Temple's bound for HeH₅⁶⁺ as a piece of the simple cubic lattice

Nuclei 1–6, of charges 1, 1, 1, 1, 1, 2, are fixed at (0,0,0), (0,1,1), (1,0,0), (1,0,1), (1,1,1) and (2,1,1), in units of 1.2. An electron in ℝ³, at distances r₁, …, r₆ from them, has H = −½Δ − 1/r₁ − … − 1/r₅ − 2/r₆ in atomic units. We enclose its ground energy E from a trial function's mean ⟨H⟩ and variance σ².

Bounds are rounded outwards (lower ones down, upper ones up), and gaps come from the printed numbers. Each basis's ⟨H⟩ and Eckart's numerator are rounded up, and ρ and Eckart's denominator down.

The point group is C₁, and no two sites are equivalent. The distances, which the sums use unrounded, are
site | to 1 | to 2 | to 3 | to 4 | to 5 | to 6 | others' charge/distance, summed | ⟨H⟩ in its 1s orbital
1 | 0 | 1.70 | 1.2 | 1.70 | 2.08 | 2.94 | 3.17 | −3.37
2 | 1.70 | 0 | 2.08 | 1.70 | 1.2 | 2.4 | 3.33 | −3.51
3 | 1.2 | 2.08 | 0 | 1.2 | 1.70 | 2.08 | 3.70 | −3.74
4 | 1.70 | 1.70 | 1.2 | 0 | 1.2 | 1.70 | 4.02 | −3.98
5 | 2.08 | 1.2 | 1.70 | 1.2 | 0 | 1.2 | 4.40 | −4.16
6 | 2.94 | 2.4 | 2.08 | 1.70 | 1.2 | 0 | 2.66 | −4.63

If ρ is at most the next level, then ⟨(H−E)(H−ρ)⟩ ≥ 0, so E ≥ ⟨H⟩ − σ²/(ρ − ⟨H⟩) once ⟨H⟩ < ρ. Birman–Schwinger with N Sturmian shells on each of the 6 sites and a bounded tail certifies these floors under the first three levels:
N | lowest | second | third | time
2 | −6.80 | −5.31 | −4.79 | 30 ms
4 | −5.27 | −4.49 | −3.69 | 70 ms
6 | −5.12 | −4.32 | −3.62 | 0.4 s
8 | −5.087 | −4.276 | −3.599 | 3.6 s
So take ρ = −4.28.

As a first trial function u, add up
e^(−2.5r₁²);
−e^(−0.3r₂²) + e^(−2.5r₂²);
2e^(−2.5r₃²);
4e^(−2.5r₄²);
3e^(−0.3r₅²) + 7e^(−2.5r₅²);
10e^(−2.5r₆²).
With T = −½Δ and V = T − H, normalized u has ⟨T⟩ = 1.469, ⟨V⟩ = 6.289, ‖Tu‖² = 6.82, 2⟨Tu,Vu⟩ = 26.22 and ⟨V²⟩ = 46.56. So ⟨H⟩ is in [−4.820, −4.819] and σ² = ‖Hu‖² − ⟨H⟩² ≈ 6.82 − 26.22 + 46.56 − 23.23, from unrounded integrals, is at most 3.93, which gives E ≥ −4.820 − 3.93/0.539 ≥ −12.2.

Now give each site Gaussians with exponents 0.06×2.5ʲ, j = 0–31 for s, 1–10 for p, 1–6 for d and 2–4 for f; the interval integrals take 23 s. Temple uses the Ritz vector, and Lehmann's bound is Temple's maximized over the basis, which grows in j or in angular momentum, whichever gives the smaller σ². The split is the percentage of σ² within 0.08 of a site, from 0.08 to 0.8, and beyond 0.8 (uncertified).
basis | size | ⟨H⟩ | σ² ≤ | split | Temple | Lehmann | its gap/(−E)
s, j≤3 | 24 | −4.867 | 2.22 | 37/52/11 | −8.65 | −7.75 | 57%
sp, j≤3 | 78 | −4.926 | 2.02 | 41/52/7 | −8.06 | −7.06 | 42%
sp, j≤6 | 150 | −5.057 | 1.77 | 88/12/<1 | −7.34 | −5.91 | 17%
sp, j≤10 | 246 | −5.062 | 0.384 | 96/3/1 | −5.56 | −5.27 | 4.1%
sp, j≤15 | 276 | −5.0623 | 0.0537 | 74/17/9 | −5.131 | −5.112 | 0.98%
sp, j≤20 | 306 | −5.0623 | 0.0183 | 24/51/25 | −5.086 | −5.083 | 0.41%
spd, j≤20 | 486 | −5.06361 | 0.00446 | 89/7/4 | −5.0694 | −5.0688 | 0.10%
spd, j≤25 | 516 | −5.06361 | 0.000913 | 47/32/21 | −5.0648 | −5.0647 | 0.022%
spdf, j≤25 | 642 | −5.063638 | 0.000500 | 82/13/5 | −5.06428 | −5.06426 | 0.012%
spdf, j≤31 | 678 | −5.063638 | 0.000125 | 26/53/21 | −5.06380 | −5.06379 | 0.0030%
In the last row Temple's bound is 0.000125/0.784 ≈ 0.00016 under ⟨H⟩, and beats the Sturmian floor −5.087.

Raising the top exponent from 572 to 55879 divides σ² by 7.2 and lifts Temple's bound by 0.43, while the unrounded ⟨H⟩ moves by 2×10⁻⁵. A missing cusp costs variance in proportion to (charge × ψ)² at the site. The best ψ has |ψ| = 0.10 at {1}, |ψ| = 0.17 at {2}, |ψ| = 0.23 at {3}, |ψ| = 0.40 at {4}, |ψ| = 0.60 at {5} and |ψ| = 1.1 at {6}, which, counting every site, predicts shares of <1%, <1%, 1%, 3%, 7% and 89% (rounded to total 100%); within 0.08 of the sites, the row sp, j≤10 has <1%, 1%, 1%, 3%, 7% and 88%. In the row sp, j≤6, Lehmann's vector cuts Temple's error, measured from −5.063638, 2.7-fold although only 72% of it is the wanted state; 28% is the last row's second Ritz state, at −4.24.

Leaving out some of the 678 functions moves the two unrounded bounds as follows:
left out | ⟨H⟩ rises by | Lehmann falls by
j>10 | 2.5×10⁻⁵ | 0.17
exponents up to 0.15 | 2.7×10⁻⁷ | 2.8×10⁻⁶
p | 0.0014 | 0.034
d | 0.00076 | 0.010
f | 2.1×10⁻⁵ | 0.00040
those on {1} | 0.00034 | 0.0029
those on {2} | 0.00082 | 0.0092
those on {3} | 0.0015 | 0.0098
those on {4} | 0.0040 | 0.031
those on {5} | 0.0099 | 0.24
those on {6} | 0.077 | 0.048

The second level's floor from N = 2, −5.31, is under E itself and can't serve as ρ. With ρ = −4.49 from N = 4, Temple's last gap would be 0.00022 in place of 0.00016. Lehmann's method with two levels under ρ = −3.6 gives E ≥ −5.06372. Its floor for the second level, with the second Ritz value, puts that level in [−4.24156, −4.24139], which is [0.82207, 0.82233] above E. By Eckart's inequality, at most (⟨H⟩ − E)/(ρ − E) ≤ 8.2×10⁻⁵/0.783 ≤ 0.00011 of the last Ritz vector's squared norm lies outside the true state. Altogether −5.06372 ≤ E ≤ −5.063638.